Weighted cluster bounds for the Hubbard model on the checkerboard lattice at n = 1

Spin-½ electrons move on an infinite two-dimensional lattice with sites A and B in each cell. Each cell's bonds, with the far end's cell offset in brackets, are of two types:
  α (sides): A–B, A–B(1,0), B–A(0,1), A–B(1,−1), with t = 1
  β (diagonals): A–A(1,0), B–B(0,1), with t = 0.25
Each site has six bonds.

  H = −Σ_bonds t T_ij + Σ_sites U d_i,

with T_ij = Σ_σ (c†_iσ c_jσ + h.c.), n_i = n_i↑ + n_i↓ and d_i = n_i↑ n_i↓. Here U = 6. There is n = 1 electron per site, and e is the ground-state energy per site. How well do clusters of 2 to 8 sites, and stars, bound e from below?

Bounds are rounded outwards (lower ones down, upper ones up), and levels are rounded down unless marked “about”. Unless stated otherwise, gaps and percentages come from the printed numbers.

Single bonds. Sharing each site's terms equally among its bonds writes H − μ Σ n_i, with μ = 1, as a sum of two-site operators h.
  α, 4 per cell: h = −T_12 + (d_1 + d_2) − (1/6)(n_1 + n_2). Its covalent and even ionic singlets form [[−1/3, −2], [−2, 2/3]]. With N = 0 to 4 electrons the lowest levels are 0, −7/6, 1/6 − 0.5√17 ≥ −1.8949, −0.5 and 4/3.
  β, 2 per cell: h = −0.25 T_12 + (d_1 + d_2) − (1/6)(n_1 + n_2). Its covalent and even ionic singlets form [[−1/3, −0.5], [−0.5, 2/3]]. The levels are 0, −5/12, 1/6 − 0.5√2 ≥ −0.5405, 0.25 and 4/3.
A cell has ⟨Σ n_i⟩ = 2, so e ≥ [4 × (−1.8949) + 2 × (−0.5405) + 1 × 2]/2 = −3.3303.

Stars. Give each site its own terms, with μ = 3, and half of each of its bonds. Its neighbours then enter through a single orbital 2, with hopping ½√(Σt²).
  Σt² = 4 × 1² + 2 × 0.25², so h = −√1.03125 T_12 + 6 d_1 − 3 n_1, with lowest levels 0, −1.5 − 0.125√210 ≥ −3.3115, −1.5 − 0.25√102 ≥ −4.0249, −1.5 − 0.125√210 ≥ −3.3115 and 0 for N = 0 to 4.
So e ≥ [2 × (−4.0249) + 3 × 2]/2 = −1.0249.

Upper bounds come from trial states. Uncorrelated sites, filled at random so as to minimize just the on-site terms, have energy 0. A Hartree–Fock state (local spins up to 0.41, hardly any net spin) gives e ≤ −0.5945. Separate strips holding 7/9 of the bonds, in matrix-product states of bond dimension 120, give e ≤ −0.5740. A gap is the distance from a lower bound to −0.5945, relative to the energy 0.5945 gained over the uncorrelated sites.

Anderson's clusters. Averaging a ground state over the lattice's symmetries keeps its energy and gives equivalent terms equal means. All sites are equivalent. So if a cluster operator h has the same total coefficient, for each type of term, as one cell of H − μ Σ n_i, then 2e − 2μ = ⟨h⟩, which is at least the lowest level λ of h over all sectors of particle number and Sᶻ. Each bound has its own best μ, and a cluster's means refer to a mixture of the lowest states of h with the right density. The table gives the lower bound on e when each total is shared equally, and when the shares are optimized. Sites are named by position, so B10 is site B of cell (1,0).
row | sites | shape | bonds | largest sector | equal weights | optimized | gap | seconds
(a) | A01 B10 A11 | triangle | 2α 1β | 9 | −1.8257 | −1.6943 | 185% | <0.1
(b) | A01 B10 A11 B11 | complete graph | 4α 2β | 36 | −1.2123 | −1.2123 | 104% | <0.1
(c) | A01 B01 B10 A11 B11 | four triangles, one dangling site | 5α 2β | 100 | −1.2479 | −1.0968 | 84% | 0.2
(d) | A01 B01 A02 B10 A11 B11 | four triangles, 4-ring | 7α 2β | 400 | −1.1286 | −1.0358 | 74% | 0.5
(e) | A01 A02 B10 A11 B11 A12 | five triangles | 6α 3β | 400 | −1.1962 | −0.9810 | 65% | 0.6
(f) | A01 A02 B10 A11 B11 A12 B12 | eight triangles | 8α 4β | 1225 | −1.0778 | −0.9378 | 58% | 1
(g) | A01 B01 A02 B10 A11 B11 A12 B12 | eight triangles, 4-ring | 10α 4β | 4900 | −1.0414 | −0.9012 | 52% | 11
With equal weights (c) loses to some smaller cluster. Optimized, (d) with 6 sites beats every equal-weight row.

Number the sites as listed, from 1. Row (a) has bonds α 12 23, β 13. Its optimized weights, at μ = 3.79, round to
  h = −4(T_12 + T_23)/2 − 0.5 T_13 + 1.22(d_1 + d_3)/2 + 10.78 d_2 − 1.33(n_1 + n_3)/2 − 6.25 n_2.
With 0, 1, 2, … electrons the lowest levels are about 0.00, −7.51, −10.945, −10.969, −10.67, −8.95, −3.16. The proved minimum gives e ≥ [−10.9686 + 3.79 × 2]/2 = −1.6943.

Row (d) has bonds α 12 14 16 23 36 45 56, β 15 46. Its optimized weights, at μ = 4.02, round to
  h = −1.12(T_12 + T_36)/2 − 1.11(T_14 + T_56)/2 − 1.14 T_16 − 0.32 T_23 − 0.31 T_45 − 0.5(T_15 + T_46)/2 + 8.74(d_1 + d_6)/2 + 1.69(d_2 + d_3)/2 + 1.57(d_4 + d_5)/2 − 5.18(n_1 + n_6)/2 − 1.23(n_2 + n_3)/2 − 1.63(n_4 + n_5)/2.
The levels are about 0.00, −4.05, −7.06, −8.05, −8.91, −9.54, −10.112, −10.078, −9.88, −9.54, −9.15, −7.16, −4.08. The proved minimum gives e ≥ [−10.1116 + 4.02 × 2]/2 = −1.0358.

Row (e) has bonds α 13 15 25 34 45 56, β 14 26 35. Its optimized weights, at μ = 3.44, round to
  h = −0.57(T_13 + T_34)/2 − 2.01(T_15 + T_45)/2 − 1.42(T_25 + T_56)/2 − 0.27 T_14 − 0.1 T_26 − 0.13 T_35 + 1.96(d_1 + d_4)/2 + 0.34(d_2 + d_6)/2 + 0.91 d_3 + 8.79 d_5 − 1.18(n_1 + n_4)/2 − 0.31(n_2 + n_6)/2 − 0.73 n_3 − 4.66 n_5.
The levels are about 0.00, −5.33, −7.42, −8.18, −8.70, −8.852, −8.849, −8.838, −8.74, −8.43, −7.90, −6.53, −1.76. The proved minimum gives e ≥ [−8.8522 + 3.44 × 2]/2 = −0.9861. A separate certificate, not shown, has less rounded coefficients, and its own minimum over all particle numbers gives −0.9810.

Row (f) has bonds α 13 15 25 27 34 45 56 67, β 14 26 35 57. In its certificate, at μ = 3.1, h is the sum over rows of the coefficient times the average of the operators.
operators | equal share | mean at equal shares (uncertified) | optimized coefficient, rounded
T_ij on α bonds, total −4:
  T_13, T_27, T_34, T_67 | 1/2 | 0.92 | −0.76
  T_15, T_25, T_45, T_56 | 1/2 | 0.72 | −3.24
T_ij on β bonds, total −0.5:
  T_14, T_26 | 1/2 | 0.01 | −0.35
  T_35, T_57 | 1/2 | 0.02 | −0.15
d_i, total 12:
  d_1, d_2, d_4, d_6 | 4/7 | 0.09 | 3.42
  d_3, d_7 | 2/7 | 0.09 | 0.29
  d_5 | 1/7 | 0.13 | 8.29
n_i, total −6.2:
  n_1, n_2, n_4, n_6 | 4/7 | 1.01 | −1.57
  n_3, n_7 | 2/7 | 0.99 | −0.34
  n_5 | 1/7 | 1.00 | −4.29
The levels are about 0.00, −4.90, −6.69, −7.33, −7.89, −8.02, −8.079, −8.075, −8.076, −7.95, −7.61, −7.03, −6.47, −5.01, −0.40. The proved minimum gives e ≥ [−8.0791 + 3.1 × 2]/2 ≥ −0.9396. A separate certificate with less rounded coefficients gives −0.9378. Equal weights let ⟨T_13⟩ exceed ⟨T_15⟩ by 0.20, and the optimum brings both to about 0.78.

Reweighting (f) gains 0.1400, or 29% of its gap at equal weights. By the unrounded bounds of separate runs, reweighting only T_ij gives 10% of that gain, only d_i gives 3% and only n_i gives under 1%. Reweighting all but T_ij gives 26%, all but d_i gives 12% and all but n_i gives 22%.

The gap 0.3433 of (f) splits among the terms of H by the difference of their uncertified means:
term | coefficient per site | mean in the bound | in the best trial state | part of the gap
T_ij on α bonds | −2 | 0.778 | 0.534 | 0.488
T_ij on β bonds | −0.25 | 0.034 | 0.016 | 0.005
d_i | 6 | 0.105 | 0.080 | −0.150

Result: −0.9012 ≤ e ≤ −0.5945, a gap of 52%. The lower bound comes from row (g), by a separate certificate that is not shown.